From DQG towards DQG+T1+T2, one inequality at a time: formyl chloride (CHOCl), (6e, 6o)

The model geometry is planar Cs, with these bond lengths in Å: C–Cl 1.77; C–O 1.18; C–H 1.11. Angles: O–C–Cl 124°, H–C–Cl 110°. H is the Coulomb Hamiltonian of 6 electrons in the 6 natural orbitals of a ¹A′ CASSCF/def2-SVP solution, with 13 inner orbitals (11 a′, 2 a″) kept full. This finite model is defined by its integrals in double precision, and its lower bounds say nothing about the continuum.

Orbitals (Cs labels; main atomic weights):
1 (a′): σ(C–O); O 2p 63%, C 2p 21%
2 (a′): σ(C–Cl); Cl 3p 58%, C 2p 29%
3 (a″): π(C–O); O 2p 63%, C 2p 35%
4 (a″): π*(C–O); C 2p 59%, O 2p 34%
5 (a′): σ*(C–Cl); C 2s 30%, Cl 3p 28%, C 2p 21%
6 (a′): σ*(C–O); C 2p 43%, O 2p 17%, O 2s 13%, non-valence 14%

The determinant Φ with occupations |222000⟩ lies at −572.5617 hartree. E is H's lowest singlet eigenvalue, in millihartree (mEh) from there, and −E will be called the correlation energy. Starting from the DQG lower bound, how much does each short violated inequality of type T1 or T2 buy?

Energy bounds are rounded outwards (lower ones down, upper ones up). The gaps and percentages that follow come from the printed numbers.

⟨H⟩ is linear in the one- and two-electron density matrices (the moments), so its minimum under conditions that every state obeys is a lower bound, here certified in interval arithmetic. The minimizing moments are called the optimum. With annihilators a, occupations n = a†a and their total N, ⟨B†B⟩ ≥ 0 for any linear combination B of monomials aa (D), a†a† (Q) or a†a (G). For aaa (T1) or a†aa (T2), the three-electron terms cancel in ⟨B†B + BB†⟩ ≥ 0. The moments are spin-invariant, and obey the sum rules ⟨X(N − 6)⟩ = ⟨XS_z⟩ = 0 for X = 1 or a†a.

Full CI (95 ¹A′ functions) gives a state Ψ with the leading weights |222000⟩ 0.949, |220200⟩ 0.024, |202020⟩ 0.0073, |121101⟩ 0.0062, |121110⟩ 0.0038, |202011⟩ 0.0026 and occupations 1.981, 1.976, 1.939, 0.061, 0.026, 0.017. Ψ proves E ≤ −91.5103 and is numerically exact, so a lower bound's gap to that is its own slack. DQG gives E ≥ −96.01, a gap of 4.9% of the correlation energy, and DQG+T1+T2 gives E ≥ −91.6979 (0.21%, in 1.2 s). Each step below finds a few monomials that expose a violation in the last optimum, imposes the condition on all their combinations (a small block of its matrix), and minimizes again. Progress is given as a share of the way from DQG to DQG+T1+T2. Moments are uncertified, and those of the DQG optimum include the occupations 1.979, 1.974, 1.933, 0.066, 0.028, 0.019.

Step 1. The optimum violates T2 on orbitals 2 [σ(C–Cl)], 3 [π(C–O)], 4 [π*(C–O)] and 5 [σ*(C–Cl)]. Take B₁ = a†₂↓a₅↓a₃↑ and B₂ = a†₂↓a₄↓a₂↑ (braces are anticommutators).
rounded mean of | Ψ | DQG
{B₁†, B₁} = (1−n₂↓)n₃↑n₅↓ + n₂↓(1−n₃↑)(1−n₅↓) = n₂↓ − n₂↓n₃↑ − n₂↓n₅↓ + n₃↑n₅↓ | 0.0367 | 0.0370
{B₂†, B₂} = n₂↑(1−n₂↓)n₄↓ + (1−n₂↑)n₂↓(1−n₄↓) | 0.0012 | 0.0001
{B₁†, B₂} = [(1−n₂↓) + n₂↓]a†₃↑a†₅↓a₄↓a₂↑ = a†₃↑a†₅↓a₄↓a₂↑ | −0.0035 | −0.0080
In the last column the cross term's size exceeds the Cauchy–Schwarz limit √(0.0370×0.0001) = 0.0019. For B = B₁ + 3B₂, ⟨B†B + BB†⟩ = 0.0370 + 9×0.0001 − 6×0.0080 = −0.0101, against 0.0265 in Ψ. Then E ≥ −95.84, up by 0.17, and 3.9% of the way.

Step 2. The optimum violates T2 on orbitals 2 [σ(C–Cl)], 3 [π(C–O)], 4 [π*(C–O)], 5 [σ*(C–Cl)] and 6 [σ*(C–O)]. Take B₁ = a†₂↓a₃↓a₃↑, B₂ = a†₆↓a₄↓a₃↑ and B₃ = a†₅↑a₄↑a₃↑.
rounded mean of | Ψ | after step 1
{B₁†, B₁} = (1−n₂↓)n₃↑n₃↓ + n₂↓(1−n₃↑)(1−n₃↓) = n₂↓ − n₂↓n₃↑ − n₂↓n₃↓ + n₃↑n₃↓ | 0.0350 | 0.0342
{B₂†, B₂} = n₃↑n₄↓(1−n₆↓) + (1−n₃↑)(1−n₄↓)n₆↓ | 0.0069 | 0.0067
{B₃†, B₃} = n₃↑n₄↑(1−n₅↑) + (1−n₃↑)(1−n₄↑)n₅↑ | 0.0014 | 0.0010
{B₁†, B₂} = [n₃↑ + (1−n₃↑)]a†₃↓a†₆↓a₄↓a₂↓ = a†₃↓a†₆↓a₄↓a₂↓ | −0.0044 | −0.0059
{B₁†, B₃} = [n₃↑ + (1−n₃↑)]a†₃↓a†₅↑a₄↑a₂↓ = a†₃↓a†₅↑a₄↑a₂↓ | −0.0035 | −0.0070
{B₂†, B₃} = −[n₃↑ + (1−n₃↑)]a†₄↓a†₅↑a₆↓a₄↑ = −a†₄↓a†₅↑a₆↓a₄↑ | −0.0009 | −0.0015
For B = B₁ + B₂ + 3B₃, the last column gives ⟨B†B + BB†⟩ = 0.0342 + 0.0067 + 9×0.0010 − 2×0.0059 − 6×0.0070 − 6×0.0015 = −0.0129, against 0.0193 in Ψ. Then E ≥ −95.76, up by 0.08, and 5.8% of the way.

Step 3. The optimum violates T1 on orbitals 1 [σ(C–O)], 2 [σ(C–Cl)], 3 [π(C–O)], 4 [π*(C–O)] and 5 [σ*(C–Cl)]. Take B₁ = a₄↑a₂↓a₂↑, B₂ = a₄↑a₂↓a₁↑ and B₃ = a₅↑a₃↑a₂↓.
rounded mean of | Ψ | after step 2
{B₁†, B₁} = n₂↑n₂↓n₄↑ + (1−n₂↑)(1−n₂↓)(1−n₄↑) = 1 − n₂↑ − n₂↓ − n₄↑ + n₂↑n₂↓ + n₂↑n₄↑ + n₂↓n₄↑ | 0.0395 | 0.0396
{B₂†, B₂} = n₁↑n₂↓n₄↑ + (1−n₁↑)(1−n₂↓)(1−n₄↑) | 0.0276 | 0.0293
{B₃†, B₃} = n₂↓n₃↑n₅↑ + (1−n₂↓)(1−n₃↑)(1−n₅↑) | 0.0035 | 0.0026
{B₁†, B₂} = [n₂↓n₄↑ − (1−n₂↓)(1−n₄↑)]a†₂↑a₁↑ = −(1 − n₂↓ − n₄↑)a†₂↑a₁↑ | −0.0009 | −0.0004
{B₁†, B₃} = −[n₂↓ + (1−n₂↓)]a†₂↑a†₄↑a₅↑a₃↑ = −a†₂↑a†₄↑a₅↑a₃↑ | 0.0049 | 0.0063
{B₂†, B₃} = −[n₂↓ + (1−n₂↓)]a†₁↑a†₄↑a₅↑a₃↑ = −a†₁↑a†₄↑a₅↑a₃↑ | −0.0078 | −0.0091
For B = B₁ − B₂ − 4B₃, the last column gives ⟨B†B + BB†⟩ = 0.0396 + 0.0293 + 16×0.0026 + 2×0.0004 − 8×0.0063 − 8×0.0091 = −0.0119, against 0.0233 in Ψ. Then E ≥ −95.67, up by 0.09, and 7.9% of the way.

Step 4. The optimum violates T1 on orbitals 1 [σ(C–O)], 3 [π(C–O)], 5 [σ*(C–Cl)] and 6 [σ*(C–O)]. Take B₁ = a₅↑a₃↑a₁↑ and B₂ = a₆↑a₃↑a₁↑.
rounded mean of | Ψ | after step 3
{B₁†, B₁} = n₁↑n₃↑n₅↑ + (1−n₁↑)(1−n₃↑)(1−n₅↑) = 1 − n₁↑ − n₃↑ − n₅↑ + n₁↑n₃↑ + n₁↑n₅↑ + n₃↑n₅↑ | 0.0101 | 0.0078
{B₂†, B₂} = n₁↑n₃↑n₆↑ + (1−n₁↑)(1−n₃↑)(1−n₆↑) | 0.0028 | 0.0017
{B₁†, B₂} = [n₁↑n₃↑ − (1−n₁↑)(1−n₃↑)]a†₅↑a₆↑ = −(1 − n₁↑ − n₃↑)a†₅↑a₆↑ | 0.0050 | 0.0045
In the last column the cross term's size exceeds the Cauchy–Schwarz limit √(0.0078×0.0017) = 0.0036. For B = B₁ − 2B₂, ⟨B†B + BB†⟩ = 0.0078 + 4×0.0017 − 4×0.0045 = −0.0034, against 0.0013 in Ψ. Then E ≥ −95.54, up by 0.13, and 11% of the way.

Step 5. The optimum violates T1 on orbitals 1 [σ(C–O)], 2 [σ(C–Cl)], 5 [σ*(C–Cl)] and 6 [σ*(C–O)]. Take B₁ = a₅↑a₁↓a₁↑, B₂ = a₆↑a₁↓a₁↑ and B₃ = a₅↓a₂↑a₁↑.
rounded mean of | Ψ | after step 4
{B₁†, B₁} = n₁↑n₁↓n₅↑ + (1−n₁↑)(1−n₁↓)(1−n₅↑) = 1 − n₁↑ − n₁↓ − n₅↑ + n₁↑n₁↓ + n₁↑n₅↑ + n₁↓n₅↑ | 0.0120 | 0.0106
{B₂†, B₂} = n₁↑n₁↓n₆↑ + (1−n₁↑)(1−n₁↓)(1−n₆↑) | 0.0038 | 0.0036
{B₃†, B₃} = n₁↑n₂↑n₅↓ + (1−n₁↑)(1−n₂↑)(1−n₅↓) | 0.0022 | 0.0015
{B₁†, B₂} = [n₁↑n₁↓ − (1−n₁↑)(1−n₁↓)]a†₅↑a₆↑ = −(1 − n₁↑ − n₁↓)a†₅↑a₆↑ | 0.0059 | 0.0060
{B₁†, B₃} = [n₁↑ + (1−n₁↑)]a†₁↓a†₅↑a₅↓a₂↑ = a†₁↓a†₅↑a₅↓a₂↑ | 0.0010 | 0.0003
{B₂†, B₃} = [n₁↑ + (1−n₁↑)]a†₁↓a†₆↑a₅↓a₂↑ = a†₁↓a†₆↑a₅↓a₂↑ | 0.0013 | 0.0020
For B = B₁ − 2B₂ + B₃, the last column gives ⟨B†B + BB†⟩ = 0.0106 + 4×0.0036 + 0.0015 − 4×0.0060 + 2×0.0003 − 4×0.0020 = −0.0049, against 0.0026 in Ψ. Then E ≥ −95.46, up by 0.08, and 13% of the way.

Step 6. The optimum violates T2 on orbitals 1 [σ(C–O)], 2 [σ(C–Cl)], 3 [π(C–O)], 4 [π*(C–O)] and 5 [σ*(C–Cl)]. Take B₁ = a†₂↓a₅↑a₃↑, B₂ = a†₂↓a₄↑a₁↑ and B₃ = a†₂↓a₄↑a₂↑.
rounded mean of | Ψ | after step 5
{B₁†, B₁} = (1−n₂↓)n₃↑n₅↑ + n₂↓(1−n₃↑)(1−n₅↑) = n₂↓ − n₂↓n₃↑ − n₂↓n₅↑ + n₃↑n₅↑ | 0.0372 | 0.0365
{B₂†, B₂} = n₁↑(1−n₂↓)n₄↑ + (1−n₁↑)n₂↓(1−n₄↑) | 0.0076 | 0.0089
{B₃†, B₃} = n₂↑(1−n₂↓)n₄↑ + (1−n₂↑)n₂↓(1−n₄↑) | 0.0014 | 0.0012
{B₁†, B₂} = [(1−n₂↓) + n₂↓]a†₃↑a†₅↑a₄↑a₁↑ = a†₃↑a†₅↑a₄↑a₁↑ | 0.0078 | 0.0087
{B₁†, B₃} = [(1−n₂↓) + n₂↓]a†₃↑a†₅↑a₄↑a₂↑ = a†₃↑a†₅↑a₄↑a₂↑ | −0.0049 | −0.0063
{B₂†, B₃} = [(1−n₂↓)n₄↑ − n₂↓(1−n₄↑)]a†₁↑a₂↑ = −(n₂↓ − n₄↑)a†₁↑a₂↑ | 0.0005 | 0.0014
For B = B₁ − B₂ + 3B₃, the last column gives ⟨B†B + BB†⟩ = 0.0365 + 0.0089 + 9×0.0012 − 2×0.0087 − 6×0.0063 − 6×0.0014 = −0.0074, against 0.0094 in Ψ. Then E ≥ −95.35, up by 0.11, and 15% of the way.

Step 7. The optimum violates T1 on orbitals 1 [σ(C–O)], 2 [σ(C–Cl)], 3 [π(C–O)] and 4 [π*(C–O)]. Take B₁ = a₄↑a₃↑a₂↑ and B₂ = a₄↑a₃↑a₁↑.
rounded mean of | Ψ | after step 6
{B₁†, B₁} = n₂↑n₃↑n₄↑ + (1−n₂↑)(1−n₃↑)(1−n₄↑) = 1 − n₂↑ − n₃↑ − n₄↑ + n₂↑n₃↑ + n₂↑n₄↑ + n₃↑n₄↑ | 0.00062 | 0.00090
{B₂†, B₂} = n₁↑n₃↑n₄↑ + (1−n₁↑)(1−n₃↑)(1−n₄↑) | 0.00026 | 0.00022
{B₁†, B₂} = [n₃↑n₄↑ − (1−n₃↑)(1−n₄↑)]a†₂↑a₁↑ = −(1 − n₃↑ − n₄↑)a†₂↑a₁↑ | 0.00021 | 0.00093
In the last column the cross term's size exceeds the Cauchy–Schwarz limit √(0.00090×0.00022) = 0.00044. For B = B₁ − B₂, ⟨B†B + BB†⟩ = 0.00090 + 0.00022 − 2×0.00093 = −0.00074, against 0.00046 in Ψ. Then E ≥ −95.32, up by 0.03, and 16% of the way.

Step 8. The optimum violates T2 on orbitals 1 [σ(C–O)], 2 [σ(C–Cl)], 3 [π(C–O)], 4 [π*(C–O)] and 5 [σ*(C–Cl)]. Take B₁ = a†₅↓a₄↑a₂↑, B₂ = a†₁↓a₃↑a₁↑ and B₃ = a†₄↓a₄↑a₃↑, with {B₁†, B₂} = 0.
rounded mean of | Ψ | after step 7
{B₁†, B₁} = n₂↑n₄↑(1−n₅↓) + (1−n₂↑)(1−n₄↑)n₅↓ = n₅↓ + n₂↑n₄↑ − n₂↑n₅↓ − n₄↑n₅↓ | 0.03658 | 0.03701
{B₂†, B₂} = n₁↑(1−n₁↓)n₃↑ + (1−n₁↑)n₁↓(1−n₃↑) | 0.00311 | 0.00273
{B₃†, B₃} = n₃↑n₄↑(1−n₄↓) + (1−n₃↑)(1−n₄↑)n₄↓ | 0.00130 | 0.00128
{B₁†, B₃} = −[n₄↑ + (1−n₄↑)]a†₂↑a†₄↓a₅↓a₃↑ = −a†₂↑a†₄↓a₅↓a₃↑ | 0.00351 | 0.00600
{B₂†, B₃} = −[n₃↑ + (1−n₃↑)]a†₁↑a†₄↓a₄↑a₁↓ = −a†₁↑a†₄↓a₄↑a₁↓ | −0.00151 | −0.00188
For B = B₁ − 2B₂ − 4B₃, the last column gives ⟨B†B + BB†⟩ = 0.03701 + 4×0.00273 + 16×0.00128 − 8×0.00600 − 16×0.00188 = −0.00967, against 0.01758 in Ψ. Then E ≥ −95.30, up by 0.02, and 16% of the way.

Some later steps, taken in the same way:
step | type | the block's lowest eigenvalue | E ≥ | of the way | gap over −E
10 | T2 | −0.00040 | −95.09 | 21% | 3.9%
15 | T1 | −0.00042 | −94.91 | 26% | 3.7%
20 | T1 | −0.00022 | −94.83 | 27% | 3.6%
30 | T2 | −0.00015 | −94.59 | 33% | 3.4%
40 | T1 | −0.00012 | −94.44 | 36% | 3.2%

At step 10, withdrawing the block of step 1, 2, 3, 4, 5, 6, 7 or 8 would cost under 0.01, under 0.01, under 0.01, 0.01, 0.18, 0.07, 0.04 or 0.01 mEh. After step 40, the whole matrices still have an eigenvalue of −0.0019 in T1 and −0.0024 in T2.